Proving Temple's hypothesis for ¹Ag, ³B₃u and ³B₂u in two electrons on four charges 3/2 (60° rhombus, R = 1.5 bohr)

Two electrons move in the continuum around fixed point charges: X(1), X(2), X(3) and X(4) go round a rhombus of side R, whose angle at X(1) is 60°, where R = 1.5. In atomic units Ĥ = h₁ + h₂ + 1/r₁₂, with h = −∇²/2 − (3/2)/r_X(1) − (3/2)/r_X(2) − (3/2)/r_X(3) − (3/2)/r_X(4). Energies omit the Coulomb energy among the centres, 5·(9/4)/1.5 + (9/4)/2.598 ≈ 8.366. The point group is D2h, with X(1) at (1.30, 0, 0), X(2) at (0, 0.75, 0), X(3) at (−1.30, 0, 0) and X(4) at (0, −0.75, 0). In each of the sectors ¹Ag (totally symmetric), ³B₃u (transforming like x) and ³B₂u (transforming like y), the levels are E₀ ≤ E₁ ≤ …, with each multiplet counted once. How much repulsion must a bound on E₁ keep for Temple's inequality to bound E₀?

Bounds are rounded outwards (lower ones and ρ down, upper ones up). Gaps and widths come from the printed numbers, and the gaps are rounded up.

For a normalized ψ of K symmetrized correlated Gaussians, λ = ⟨Ĥ⟩ is an upper bound and r = (Ĥ − λ)ψ is the residual. If λ < ρ ≤ E₁, then (Ĥ − E₀)(Ĥ − ρ) ≥ 0, which gives Temple's E₀ ≥ λ − ‖r‖²/(ρ − λ). Even with half its kinetic energy, h is certified to stay above −5.8. So with T the electrons' kinetic energy and any s > 0, Ĥ + c ≥ (T + s)/2 for c = 11.6 + s/2. Dividing the product by Ĥ + c discounts the residual's short wavelengths, and gives the weighted bound E₀ ≥ λ − μ(ρ + c)/(ρ − λ) for a certified μ ≥ 2⟨r|(T + s)⁻¹|r⟩. Both norms are rounded up far enough to cover the rounding of λ.

The states of h below −0.91 are counted by the eigenvalues above 1 of its Birman–Schwinger kernel. Expanding that in 1540 Sturmians, with a bound on the rest, shows that eigenvalue number 29 is at most 0.963, so there are only 28: 7×ag + 5×b₃u + 5×b₂u + 4×b₁u + 2×b₁g + 2×b₂g + 2×b₃g + au. Gaussian orbitals |i⟩ approximate those, and b₃u + 2×ag + b₁g + b₂g + b₂u + b₃g more, marked °, allow for correlation. Bounds on their residuals prove h ≥ Σ eᵢ|i⟩⟨i| − 0.91(1 − P), where P projects on all 35. These are the main ones used below, with their radius about the centre of charge, their mean inverse distance from each kind of centre (which shows where they sit) and their e:

orbital | √⟨r²⟩ | ⟨1/r_X(1)⟩ | ⟨1/r_X(2)⟩ | e
1ag | 1.04 | 0.81 | 1.16 | −4.580
1b₃u | 1.46 | 1.09 | 0.70 | −3.544
1b₂u | 1.27 | 0.63 | 1.24 | −3.361
2ag | 1.65 | 1.00 | 0.78 | −2.738
2b₂u | 2.8 | 0.41 | 0.56 | −1.639
2b₃u | 2.9 | 0.48 | 0.42 | −1.615
5ag | 3.5 | 0.41 | 0.38 | −1.304
3b₃u | 2.6 | 0.53 | 0.47 | −1.300
3b₂u | 3.0 | 0.42 | 0.40 | −1.204
6ag | 4.0 | 0.31 | 0.35 | −1.131
5b₂u | 4.8 | 0.26 | 0.32 | −0.963
6b₂u° | 2.7 | 0.59 | 1.04 | −0.369

Without repulsion a configuration has its bare energy, the sum of its e. A state with an electron outside P is only known to lie above −4.580 − 0.91 = −5.490, a ceiling on every bound from these orbitals. Bazley's projection restores part of the repulsion: by Cauchy–Schwarz, 1/r₁₂ is at least the operator that is (Q r₁₂ Q)⁻¹ on a set Q of configurations and 0 elsewhere, so that replacement lowers every level. A bound is set either by an eigenvalue of the matrix inside Q or by something left outside. Q starts from the lowest two configurations. Each later step adds the lowest one outside if that holds the bound down, and otherwise the one that gains most at that step. The first few give a certificate: with their bare energies D on a diagonal and a rounded matrix M ≥ Q r₁₂ Q, completing squares in D + M⁻¹ − x leaves as many negative ones as there are eigenvalues below x. That is done with the exact M⁻¹ and shown rounded, without terms under 0.0005, and rounding M and x can leave it a little below the table's row for the same configurations. The conclusions use each table's last row, and not these short certificates. Each table also shows how far below λ the two bounds on E₀ fall with that ρ, rounded up.

¹Ag has 9·10/2 (ag⊗ag) + 6·7/2 (b₃u⊗b₃u) + 6·7/2 (b₂u⊗b₂u) + 4·5/2 (b₁u⊗b₁u) + 3·4/2 (b₁g⊗b₁g) + 3·4/2 (b₂g⊗b₂g) + 3·4/2 (b₃g⊗b₃g) + 1·2/2 (au⊗au) = 116 configurations. With K = 128 (49 s), λ = −8.2858560, ‖r‖² = 0.0767, s = 2, c = 12.6 and μ = 1.71×10⁻⁵.

added to Q | its bare energy | ρ set by | ρ | ρ − λ | Temple gap | weighted gap
nothing |  | 1ag 2ag | −7.318 | 0.9678560 | 0.0793 | 0.0000934
(1ag)² | −4.580 − 4.580 = −9.160 | 1ag 2ag | −7.318 | 0.9678560 | 0.0793 | 0.0000934
1ag 2ag | −4.580 − 2.738 = −7.318 | (1b₃u)² | −7.088 | 1.1978560 | 0.0641 | 0.0000787
(1b₃u)² | −3.544 − 3.544 = −7.088 | Q's matrix | −6.773 | 1.5128560 | 0.0507 | 0.0000659
(2ag)² | −2.738 − 2.738 = −5.476 | Q's matrix | −6.766 | 1.5198560 | 0.0505 | 0.0000657
1ag 5ag | −4.580 − 1.304 = −5.884 | Q's matrix | −6.758 | 1.5278560 | 0.0503 | 0.0000654
1b₃u 2b₃u | −3.544 − 1.615 = −5.159 | Q's matrix | −6.756 | 1.5298560 | 0.0502 | 0.0000654
all 116 |  | Q's matrix | −6.735 | 1.5508560 | 0.0495 | 0.0000647

Dropping the repulsion already gives ρ > λ. For the first three, with x = −6.773:

rows of M | rows of M⁻¹, to four decimals | diagonal of D + M⁻¹ − x
1.354  −0.240  0.270 | 0.7706  0.0787  −0.0909 | −1.6164
−0.240  1.752  −0.517 | 0.0787  0.6304  0.1655 | 0.0854
0.270  −0.517  1.841 | −0.0909  0.1655  0.6030 | 0.2880

The quadratic form is about −1.616(v₁ − 0.049v₂ + 0.056v₃)² + 0.293(v₃ + 0.549v₂)² + 0.0007v₂². Outside Q nothing is below (1b₂u)² at −6.722, so E₁ ≥ −6.773.

³B₃u has 9·6 (ag⊗b₃u) + 6·3 (b₂u⊗b₁g) + 4·3 (b₁u⊗b₂g) + 3·1 (b₃g⊗au) = 87 configurations. With K = 128 (50 s), λ = −7.5525160, ‖r‖² = 0.0743, s = 2, c = 12.6 and μ = 1.09×10⁻⁵.

added to Q | its bare energy | ρ set by | ρ | ρ − λ | Temple gap | weighted gap
nothing |  | 1b₃u 2ag | −6.282 | 1.2705160 | 0.0585 | 0.0000543
1ag 1b₃u | −4.580 − 3.544 = −8.124 | 1b₃u 2ag | −6.282 | 1.2705160 | 0.0585 | 0.0000543
1b₃u 2ag | −3.544 − 2.738 = −6.282 | 1ag 2b₃u | −6.195 | 1.3575160 | 0.0548 | 0.0000515
1ag 2b₃u | −4.580 − 1.615 = −6.195 | 1ag 3b₃u | −5.880 | 1.6725160 | 0.0445 | 0.0000438
1ag 3b₃u | −4.580 − 1.300 = −5.880 | Q's matrix | −5.861 | 1.6915160 | 0.0440 | 0.0000435
2ag 2b₃u | −2.738 − 1.615 = −4.353 | Q's matrix | −5.852 | 1.7005160 | 0.0437 | 0.0000433
1b₃u 5ag | −3.544 − 1.304 = −4.848 | Q's matrix | −5.846 | 1.7065160 | 0.0436 | 0.0000432
all 87 |  | Q's matrix | −5.827 | 1.7255160 | 0.0431 | 0.0000428

Dropping the repulsion already gives ρ > λ. For the first three, with x = −5.861:

rows of M | rows of M⁻¹, to four decimals | diagonal of D + M⁻¹ − x
1.932  −0.457  −0.267 | 0.5471  0.0979  0.0457 | −1.7159
−0.457  2.490  0.136 | 0.0979  0.4202  −0.0107 | −0.0008
−0.267  0.136  2.902 | 0.0457  −0.0107  0.3493 | 0.0153

The quadratic form is about −1.716(v₁ − 0.057v₂ − 0.027v₃)² + 0.0165(v₃ − 0.489v₂)² + 0.0008v₂². Outside Q nothing is below 1ag 3b₃u at −5.880, so E₁ ≥ −5.88.

³B₂u has 9·6 (ag⊗b₂u) + 6·3 (b₃u⊗b₁g) + 4·3 (b₁u⊗b₃g) + 3·1 (b₂g⊗au) = 87 configurations. With K = 128 (50 s), λ = −7.3152684, ‖r‖² = 0.0793, s = 2, c = 12.6 and μ = 1.41×10⁻⁵.

added to Q | its bare energy | ρ set by | ρ | ρ − λ | Temple gap | weighted gap
nothing |  | 1ag 2b₂u | −6.219 | 1.0962684 | 0.0724 | 0.0000821
1ag 1b₂u | −4.580 − 3.361 = −7.941 | 1ag 2b₂u | −6.219 | 1.0962684 | 0.0724 | 0.0000821
1ag 2b₂u | −4.580 − 1.639 = −6.219 | 1b₂u 2ag | −6.099 | 1.2162684 | 0.0652 | 0.0000754
1b₂u 2ag | −3.361 − 2.738 = −6.099 | Q's matrix | −5.849 | 1.4662684 | 0.0541 | 0.0000650
1ag 5b₂u | −4.580 − 0.963 = −5.543 | Q's matrix | −5.841 | 1.4742684 | 0.0538 | 0.0000647
1ag 6b₂u° | −4.580 − 0.369 = −4.949 | Q's matrix | −5.833 | 1.4822684 | 0.0535 | 0.0000644
1b₂u 6ag | −3.361 − 1.131 = −4.492 | Q's matrix | −5.831 | 1.4842684 | 0.0535 | 0.0000644
all 87 |  | Q's matrix | −5.820 | 1.4952684 | 0.0531 | 0.0000640

Dropping the repulsion already gives ρ > λ. For the first three, with x = −5.85:

rows of M | rows of M⁻¹, to four decimals | diagonal of D + M⁻¹ − x
1.771  −0.274  −0.063 | 0.5740  0.0567  0.0166 | −1.5170
−0.274  2.759  0.052 | 0.0567  0.3682  −0.0078 | −0.0008
−0.063  0.052  2.000 | 0.0166  −0.0078  0.5007 | 0.2517

The quadratic form is about −1.517(v₁ − 0.037v₂ − 0.011v₃)² + 0.252(v₃ − 0.028v₂)² + 0.0011v₂². Outside Q nothing is below 1ag 3b₂u at −5.784, so E₁ ≥ −5.85, against the table's −5.849.

Below, E₀ is enclosed by λ and the smallest gap. Separate Ritz calculations bound E₁ from above. The width of E₀'s enclosure is given relative to the ionization energy (the ion's ground energy, from a separate trial function, less this level's upper bound: −4.579 + 8.285 = 3.706 for ¹Ag, −4.579 + 7.552 = 2.973 for ³B₃u, −4.579 + 7.315 = 2.736 for ³B₂u).

sector | leading configurations of E₀ → E₁ (uncertified) | E₀ | width | E₁ | E₁ − E₀
¹Ag | (1ag)² (97%) → 1ag 2ag (68%) | [−8.2859207, −8.2858560] | 0.0017% | [−6.735, −6.698] | [1.550, 1.588]
³B₃u | 1ag 1b₃u (99%) → 1ag 2b₃u (66%) | [−7.5525588, −7.5525160] | 0.0014% | [−5.827, −5.809] | [1.725, 1.744]
³B₂u | 1ag 1b₂u (99%) → 1ag 2b₂u (96%) | [−7.3153324, −7.3152684] | 0.0023% | [−5.82, −5.807] | [1.495, 1.509]

The second Ritz value of ψ's Gaussians, −6.692 in ¹Ag, −5.797 in ³B₃u and −5.775 in ³B₂u, is above E₁ and would be a false ρ. The lowest triplet is ³B₃u, as the same methods give ³B₂u ≥ −7.3153324, ³Ag ≥ −6.747, ³B₁u ≥ −6.574 and at least −6.319 in every other sector.